Exactly solvable pieces for the spin-3/2 Heisenberg model on a six-coordinated trigonal net, J = (1/4, −1, 1/3)

Spins 3/2 sit on an infinite six-coordinated trigonal net. Its 3D cell has six sites (A1 to A6), and A5(0,−1,0) is A5 shifted by (0,−1,0) cells. Each cell's 18 bonds form three symmetry classes:
class 1, J₁ = 1/4: A1–A5, A1–A6, A2–A3, A2–A4, A3–A4, A5–A6 (making triangles)
class 2, J₂ = −1: A1–A5(0,−1,0), A1–A6(1,−1,1), A2–A3(0,0,1), A2–A4(1,−1,1), A3–A4(0,−1,0), A5–A6(0,0,1) (making chains)
class 3, J₃ = 1/3: A1–A2, A1–A2(−1,0,0), A3–A6, A3–A6(1,0,0), A4–A5, A4–A5(1,0,0) (making chains)
H = Σ J Sᵢ·Sⱼ counts each bond once, with ħ = 1. Bound the ground-state energy per site, e.

Decimal bounds are rounded outwards (lower ones down, upper ones up). Gaps and percentages come from the printed numbers.

Let cₖ be the mean of ⟨S·S⟩ over class k. The classes have 1, 1 and 1 bonds per site, so e = (1/4)c₁ − c₂ + (1/3)c₃. An operator inequality on a small piece, averaged over its symmetry copies, constrains c₁, c₂ and c₃ in any state. Minimizing e under such constraints gives a lower bound. A piece's sites are numbered as listed, and a sum of spins shares its letter with its quantum number.

Single bonds allow −15/4 ≤ c₁, c₂, c₃ ≤ 9/4, so e ≥ −71/16, with the optimum c = (−15/4, 9/4, −15/4).

Stars.
(a) On the three-arm star {A1, A2, A5, A2(−1,0,0)}, K = S₂+S₃+S₄ and T = S₁+K give S₁·K = (1/2)T(T+1) − (1/2)K(K+1) − 15/8, with minimum −33/4 at (K, T) = (9/2, 3) (next −27/4 at (7/2, 2), then −21/4 at (5/2, 1)). Its bonds 1–3 (class 1) and 1–2, 1–4 (class 3) give c₁ + 2c₃ ≥ −33/4, which the last optimum's −45/4 violates.
(b) On the four-arm star {A1, A2, A5, A6, A2(−1,0,0)}, K = S₂+S₃+S₄+S₅ and T = S₁+K give S₁·K = (1/2)T(T+1) − (1/2)K(K+1) − 15/8, with minimum −21/2 at (K, T) = (6, 9/2) (next −9 at (5, 7/2), then −15/2 at (4, 5/2)). Its bonds 1–3, 1–4 (class 1) and 1–2, 1–5 (class 3) give 2c₁ + 2c₃ ≥ −21/2, which the last optimum's −15 violates.
By c₂ ≤ 9/4, (a) and (b), e = (−c₂) + (1/12)(c₁ + 2c₃) + (1/12)(2c₁ + 2c₃) ≥ −9/4 − 11/16 − 7/8 = −61/16, now at c = (−9/4, 9/4, −3).

Simplices.
(c) On the triangle {A1, A5, A6}, T = S₁+S₂+S₃ gives S₁·S₂ + S₁·S₃ + S₂·S₃ = (1/2)T(T+1) − 45/8, with minimum −21/4 at T = 1/2 (next −15/4 at 3/2, then −5/4 at 5/2). Its three bonds of class 1 give 3c₁ ≥ −21/4, which the last optimum's −27/4 violates.
The new optimum also rests on a piece of an earlier kind.
(d) On the two-arm star {A1, A2, A2(−1,0,0)}, K = S₂+S₃ and T = S₁+K give S₁·K = (1/2)T(T+1) − (1/2)K(K+1) − 15/8, with minimum −6 at (K, T) = (3, 3/2) (next −9/2 at (2, 1/2), then −7/2 at (3, 5/2)). Its two bonds of class 3 give 2c₃ ≥ −6, which the last optimum's −6 just meets.
By c₂ ≤ 9/4, (d) and (c), e = (−c₂) + (1/6)(2c₃) + (1/12)(3c₁) ≥ −9/4 − 1 − 7/16 = −59/16, now at c = (−7/4, 9/4, −3).

Complete multipartite pieces gain nothing, as c = (−7/4, 9/4, −3) still satisfies the one inequality kept for these pieces: 2c₁ + 2c₃ ≥ −12, from equal weights on the square {A1, A3, A2, A6} (opposite corners first).

Pieces with weighted inner bonds.
(e) On the 5-site piece {A1, A2, A2(−1,0,0), A5, A6}, K = S₄+S₅, L = S₂+S₃+K and T = S₁+L give 4S₁·L + 3S₄·S₅ = 2T(T+1) − 2L(L+1) + (3/2)K(K+1) − 75/4, with minimum −153/4 at (K, L, T) = (1, 4, 5/2) and (2, 5, 7/2) (next −141/4 at (0, 3, 3/2) and (3, 6, 9/2)). Its bonds 1–4, 1–5, 4–5 (class 1) and 1–2, 1–3 (class 3), counted with their weights, give 11c₁ + 8c₃ ≥ −153/4, which the last optimum's −173/4 violates.
By c₂ ≤ 9/4, (d) and (e), e = (−c₂) + (5/66)(2c₃) + (1/44)(11c₁ + 8c₃) ≥ −9/4 − 5/11 − 153/176 = −629/176, now at c = (−57/44, 9/4, −3).

Trial states give upper bounds.
Point the spins in a plane, with A1 at 0°, A2 at 105°, A3 at 270°, A4 at 165°, A5 at 285°, A6 at 90°, and turn them by 0°, 270° and 195° per cell along the three axes. Then c₁ = (3/8)cos 60° + (3/8)cos 75° + (3/8)cos 90° + (3/8)cos 105° + (3/4)cos 165°, c₂ = (3/4)cos 0° + (3/2)cos 15° and c₃ = (3/4)cos 105° + (3/4)cos 120° + (3/4)cos 180°, so e ≤ −2.7728.
Put A2 and A6 down and A1, A3, A4 and A5 up, reversing with each step along the third axis. Then 4 of 6, 0 of 6 and 4 of 6 bonds are antiparallel, so c = (−3/4, 9/4, −3/4) and e ≤ −43/16 = −2.6875.
On each antiparallel bond, with i up and j down, now apply exp(−2iθ SˣᵢSʸⱼ), and write s = sin θ, u = cos θ. These gates commute, and a partner of spin S shortens a site's mean spin by u^(2S). Summing 2S over a site's partners gives m = 9 (A1, A3), 12 (A2, A6) and 3 (A4, A5). With g = uᵐ⁻¹, a gated bond's ⟨S·S⟩ is multiplied by gᵢgⱼ + s(gᵢ + gⱼ), and any other's by u^(2S) for each partner that its ends don't share:
  c₁ = (3/4)u⁶ − (3/4)u¹³ − (3/4)u¹⁹ − (3/4)su² − (3/4)su⁸ − (3/2)su¹¹
  c₂ = (3/4)u¹² + (3/4)u¹⁵ + (3/4)u²¹
  c₃ = (3/4)u⁶ − (3/2)u¹⁹ − (3/2)su⁸ − (3/2)su¹¹
At s = 0.04, c ≈ (−0.8537, 2.2214, −0.8500) and e ≤ −2.7181.

Each row keeps the pieces above it, except in the last column. Gaps run from the exact fractions above to the −2.7728 of the coplanar state, relative to its magnitude.
pieces added | inequalities kept for these pieces (the strongest for each left side) | e ≥ | gap | e ≥ from these and single bonds
single bonds | 6 | −4.4375 | 60% | −4.4375
stars | 16 | −3.8125 | 37% | −3.8125
simplices | 1 | −3.6875 | 33% | −3.9375
complete multipartite pieces | 1 | −3.6875 | 33% | −4.0625
pieces with weighted inner bonds | 38 | −3.5739 | 29% | −3.6875
The last column also rests on:
  for simplices, e = (−c₂) + (1/3)c₃ + (1/12)(3c₁) ≥ −9/4 − 5/4 − 7/16 = −63/16
  for complete multipartite pieces, e = (−c₂) + (1/12)c₃ + (1/8)(2c₁ + 2c₃) ≥ −9/4 − 5/16 − 3/2 = −65/16
  for pieces with weighted inner bonds, e = (−c₂) + (5/33)c₃ + (1/44)(11c₁ + 8c₃) ≥ −9/4 − 25/44 − 153/176 = −59/16
Of the inequalities kept in all rows together, 50 aren't printed above, as no bound in the table needs them.

So −3.5739 ≤ e ≤ −2.7728. The coplanar state, with c ≈ (−0.5369, 2.1989, −1.3191), leaves slack 0.0511 in c₂ ≤ 9/4, 3.3618 in (d) and 21.7913 in (e). Multiplied by 1, 5/66 and 1/44, that is 6%, 32% and 62% of the gap of 0.8011. With e ≤ −2.7728, single bonds and the lettered inequalities force −1.750 ≤ c₁ ≤ 1.909; c₂ ≥ 1.448; −3.000 ≤ c₃ ≤ −0.255.

Varying J₁ alone needs no new inequality. The bound is then a broken line:
J₁ | optimal c | e ≥
0 to 11/24 | (−57/44, 9/4, −3) | −13/4 − (57/44)J₁
11/24 to 2 | (−7/4, 9/4, −19/8) | −73/24 − (7/4)J₁